Two-electron density-matrix bounds for singlet thioformaldehyde (H₂CS), (12e, 10o)

The model geometry, chosen for the singlet, is planar C2v, with these bond lengths in Å: C–S 1.61; each C–H 1.10. Angle: H1–C–H2 115°. H is the Coulomb Hamiltonian of 12 electrons in the 10 natural orbitals of a ¹A₁ CASSCF/cc-pVDZ solution, with 6 inner orbitals (4 a₁, 1 b₁, 1 b₂) kept full. This finite model is defined by its integrals in double precision, and its lower bounds say nothing about the continuum.

Orbitals (C2v labels; main atomic weights):
1 (b₂): S 3p
2 (a₁): on S; S 3s 87%
3 (a₁): σ(C–H); C 2s 46%, H 1s 38%
4 (b₂): σ(C–H); C 2p 55%, H 1s 44%
5 (a₁): σ(C–S); S 3p 48%, C 2p 40%
6 (b₁): π(C–S); S 3p 57%, C 2p 42%
7 (b₁): π*(C–S); C 2p 57%, S 3p 42%
8 (a₁): σ*(C–S); S 3p 40%, C 2s 28%
9 (b₂): σ*(C–H); H 1s 54%, C 2p 41%
10 (a₁): σ*(C–H); H 1s 51%, C 2p 24%

The determinant Φ with occupations |2222220000⟩ lies at −436.5261 hartree. E is H's lowest singlet eigenvalue, in millihartree (mEh) from there, and −E will be called the correlation energy. How closely does each positivity condition bound E, and what does it forbid?

Energy bounds are rounded outwards (lower ones down, upper ones up). The gaps and percentages that follow come from the printed numbers, and are rounded down where marked ≥.

⟨H⟩ is linear in the one- and two-electron density matrices (the moments), so its minimum under conditions that every state obeys is a lower bound, here certified in interval arithmetic. The minimizing moments are called the optimum. With annihilators a, occupations n = a†a and their total N, ⟨B†B⟩ ≥ 0 for any linear combination B of monomials aa (D), a†a† (Q) or a†a (G). For aaa (T1) or a†aa (T2), the three-electron terms cancel in ⟨B†B + BB†⟩ ≥ 0. The moments are spin-invariant, and obey the sum rules ⟨X(N − 12)⟩ = ⟨XS_z⟩ = 0 for X = 1 or a†a. So the 12 electrons form 21 singlet and 45 triplet pairs, and the 8 holes 10 and 18. The 821 distinct moments fill blocks of these sizes.
operators | A₁ | A₂ | B₁ | B₂
D, Q, spin 0 | 24 | 6 | 10 | 15
D, Q, spin 1 | 14 | 6 | 10 | 15
G, spin 0 | 38 | 12 | 20 | 30
G, spin 1 | 38 | 12 | 20 | 30
T1, spin 1/2 | 105 | 60 | 70 | 95
T1, spin 3/2 | 30 | 30 | 26 | 34
T2, spin 1/2 | 320 | 180 | 212 | 288
T2, spin 3/2 | 135 | 90 | 96 | 129

H couples Φ by V = 129 mEh to a function with occupations |2222202000⟩ that lies Δ = 546 above it, so those two alone reach about Δ/2 − √(V² + Δ²/4) = −29. Full CI (3,644 ¹A₁ functions) gives a state Ψ with the leading weights |2222220000⟩ 0.922, |2222202000⟩ 0.031, |2222111100⟩ 0.010, |2211220011⟩ 0.0045, |2220220020⟩ 0.0040, |2222020200⟩ 0.0032 and occupations 1.998, 1.997, 1.980, 1.976, 1.972, 1.916, 0.088, 0.029, 0.023, 0.022. Ψ proves E ≤ −110.344 and is numerically exact, so a lower bound's gap to that is its own slack. Among cheaper upper bounds, CISD (104 functions) gives −103.1, CISDT (487 functions) gives −104.2 and CISDTQ (1,457 functions) gives −110.10.

In the ladder, Pauli caps each spin orbital at one electron. An eigenvalue is the least value of a condition's mean square over B with coefficients of norm 1, and the last column has those below −10⁻⁵ of the next two conditions, at each optimum.
conditions | E ≥ | gap | gap over −E | seconds | eigenvalues
D | −10934 | 10823.656 | 9809% | 0.3 | Q −4.8, G −29
D+Pauli | −7466 | 7355.656 | 6666% | 0.3 | Q −1.0, G −8.4
DQ | −697 | 586.656 | 532% | 0.4 | G −1.6, T1 −0.29
DG | −147.4 | 37.056 | 34% | 0.6 | Q −0.077, T1 −0.071
DQG | −129.87 | 19.526 | 18% | 0.7 | T1 −0.0088, T2 −0.013
DQG+T1 | −117.96 | 7.616 | 6.9% | 1.4 | T2 −0.0034
DQG+T2 | −110.886 | 0.542 | 0.49% | 9.7 | –
DQG+T1+T2 | −110.886 | 0.542 | 0.49% | 9.5 | –

D alone lets orbital 2 [on S] hold 5.66 electrons, and Pauli closes 32% of the D gap.

The D+Pauli optimum violates Q, for example on orbital 3 [σ(C–H)]. For B = a†₃↑a†₃↓, B†B = (1−n₃↑)(1−n₃↓) = 1 − n₃↑ − n₃↓ + n₃↑n₃↓ has the mean 0.004 in Ψ, but −0.887 in that optimum. In all, Q closes 92% of the D+Pauli gap. Imposing this inequality alone gives E ≥ −7376, or 1.3% of the gain from Q.

The DQ optimum violates G, for example on orbitals 1 [S 3p], 4 [σ(C–H)], 8 [σ*(C–S)] and 10 [σ*(C–H)]. Take B₁ = a†₄↑a₁↓ and B₂ = a†₁₀↑a₈↓.
rounded mean of | Ψ | DQ
B₁†B₁ = n₁↓(1−n₄↑) = n₁↓ − n₁↓n₄↑ | 0.012 | 0.040
B₂†B₂ = n₈↓(1−n₁₀↑) = n₈↓ − n₈↓n₁₀↑ | 0.013 | −0.038
B₁†B₂ = a†₁↓a₄↑a†₁₀↑a₈↓ = a†₁↓a†₁₀↑a₈↓a₄↑ | 0.000 | −0.162
The last column's −0.038 for B₂ is already impossible, and the cross term makes it worse. For B = B₁ + B₂, ⟨B†B⟩ = 0.040 − 0.038 − 2×0.162 = −0.322, against 0.025 in Ψ. In all, G closes 97% of the DQ gap. Imposing this 2×2 block alone gives E ≥ −694, or 0.5% of the gain from G. All of G on these 4 orbitals gives E ≥ −680, or 3.0% of that gain.

The DG optimum violates Q, for example on orbital 1 [S 3p]. For B = a†₁↑a†₁↓, B†B = (1−n₁↑)(1−n₁↓) = 1 − n₁↑ − n₁↓ + n₁↑n₁↓ has the rounded mean 0.000 in Ψ, but −0.015 in that optimum. In all, Q closes 47% of the DG gap. Imposing this inequality alone gives E ≥ −147.1, or 1.7% of the gain from Q.

The DQG optimum violates T1, for example on orbitals 3 [σ(C–H)], 6 [π(C–S)], 7 [π*(C–S)] and 9, 10 [σ*(C–H)]. Take B₁ = a₁₀↑a₉↓a₆↑ and B₂ = a₉↓a₇↑a₃↑ (braces are anticommutators).
rounded mean of | Ψ | DQG
{B₁†, B₁} = n₆↑n₉↓n₁₀↑ + (1−n₆↑)(1−n₉↓)(1−n₁₀↑) = 1 − n₆↑ − n₉↓ − n₁₀↑ + n₆↑n₉↓ + n₆↑n₁₀↑ + n₉↓n₁₀↑ | 0.0430 | 0.0477
{B₂†, B₂} = n₃↑n₇↑n₉↓ + (1−n₃↑)(1−n₇↑)(1−n₉↓) | 0.0065 | 0.0000
{B₁†, B₂} = −[n₉↓ + (1−n₉↓)]a†₆↑a†₁₀↑a₇↑a₃↑ = −a†₆↑a†₁₀↑a₇↑a₃↑ | 0.0074 | 0.0111
In the last column B₂ has a mean square of about zero, which by Cauchy–Schwarz leaves no room for such a cross term. For B = B₁ − 3B₂, ⟨B†B + BB†⟩ = 0.0477 + 9×0.0000 − 6×0.0111 = −0.0189, against 0.0571 in Ψ. In all, T1 closes 61% of the DQG gap. Imposing this 2×2 block alone gives E ≥ −129.81, or 0.5% of the gain from T1. All of T1 on these 5 orbitals gives E ≥ −129.47, or 3.4% of that gain.

The DQG optimum violates T2, for example on orbitals 3, 4 [σ(C–H)] and 7 [π*(C–S)]. Take B₁ = a†₃↓a₇↓a₄↑ and B₂ = a†₄↓a₇↓a₃↑.
rounded mean of | Ψ | DQG
{B₁†, B₁} = (1−n₃↓)n₄↑n₇↓ + n₃↓(1−n₄↑)(1−n₇↓) = n₃↓ − n₃↓n₄↑ − n₃↓n₇↓ + n₄↑n₇↓ | 0.0096 | 0.0131
{B₂†, B₂} = n₃↑(1−n₄↓)n₇↓ + (1−n₃↑)n₄↓(1−n₇↓) | 0.0052 | −0.0004
{B₁†, B₂} = −[n₇↓ + (1−n₇↓)]a†₄↑a†₄↓a₃↓a₃↑ = −a†₄↑a†₄↓a₃↓a₃↑ | −0.0037 | −0.0054
The last column's −0.0004 for B₂ is already impossible, and the cross term makes it worse. For B = B₁ + 2B₂, ⟨B†B + BB†⟩ = 0.0131 − 4×0.0004 − 4×0.0054 = −0.0101, against 0.0156 in Ψ. In all, T2 closes 97% of the DQG gap. Imposing this 2×2 block alone gives E ≥ −129.81, or 0.3% of the gain from T2. All of T2 on these 3 orbitals gives E ≥ −129.75, or 0.6% of that gain.

The DQG+T1 optimum violates T2, for example on orbitals 2 [on S] and 7 [π*(C–S)]. For B = a†₂↓a₇↑a₂↑, {B†, B} = n₂↑(1−n₂↓)n₇↑ + (1−n₂↑)n₂↓(1−n₇↑) = n₂↓ − n₂↑n₂↓ + n₂↑n₇↑ − n₂↓n₇↑ has the mean 0.0004 in Ψ, but −0.0002 in that optimum. In all, T2 closes 93% of the DQG+T1 gap. Imposing this inequality alone gives E ≥ −117.94, or 0.3% of the gain from T2. All of T2 on these 2 orbitals gives E ≥ −117.94, or 0.3% of that gain.

The optima's moments, here and above, are uncertified. In this selection, n with no arrow counts both spins, and S is an orbital's spin.
rounded mean of | Ψ | DQG+T1+T2 | DQG+T1 | DQG | DQ
n₁ | 1.998 | 1.997 | 1.992 | 1.991 | 1.597
n₂ | 1.997 | 1.997 | 1.995 | 1.995 | 1.946
n₃ | 1.980 | 1.980 | 1.979 | 1.971 | 1.719
n₄ | 1.976 | 1.976 | 1.971 | 1.972 | 1.701
n₅ | 1.972 | 1.971 | 1.969 | 1.968 | 1.674
n₆ | 1.916 | 1.916 | 1.912 | 1.905 | 1.656
n₇ | 0.088 | 0.089 | 0.099 | 0.108 | 0.742
n₈ | 0.029 | 0.030 | 0.033 | 0.035 | 0.355
n₉ | 0.023 | 0.023 | 0.024 | 0.028 | 0.316
n₁₀ | 0.022 | 0.022 | 0.024 | 0.028 | 0.296
a†₇↑a†₇↓a₆↓a₆↑ | −0.175 | −0.175 | −0.177 | −0.181 | −0.361
a†₉↑a†₉↓a₄↓a₄↑ | −0.066 | −0.066 | −0.071 | −0.073 | −0.221
a†₈↑a†₈↓a₅↓a₅↑ | −0.059 | −0.060 | −0.060 | −0.070 | −0.135
S₆·S₇ | −0.009 | −0.009 | −0.009 | −0.008 | 0.093
S₅·S₈ | −0.008 | −0.008 | −0.010 | −0.010 | −0.016

So −110.886 ≤ E ≤ −110.344. CISD provably holds at least 103.1/129.87 ≥ 79.3% of the correlation energy by DQG, and 103.1/110.886 ≥ 92.9% by DQG+T1+T2.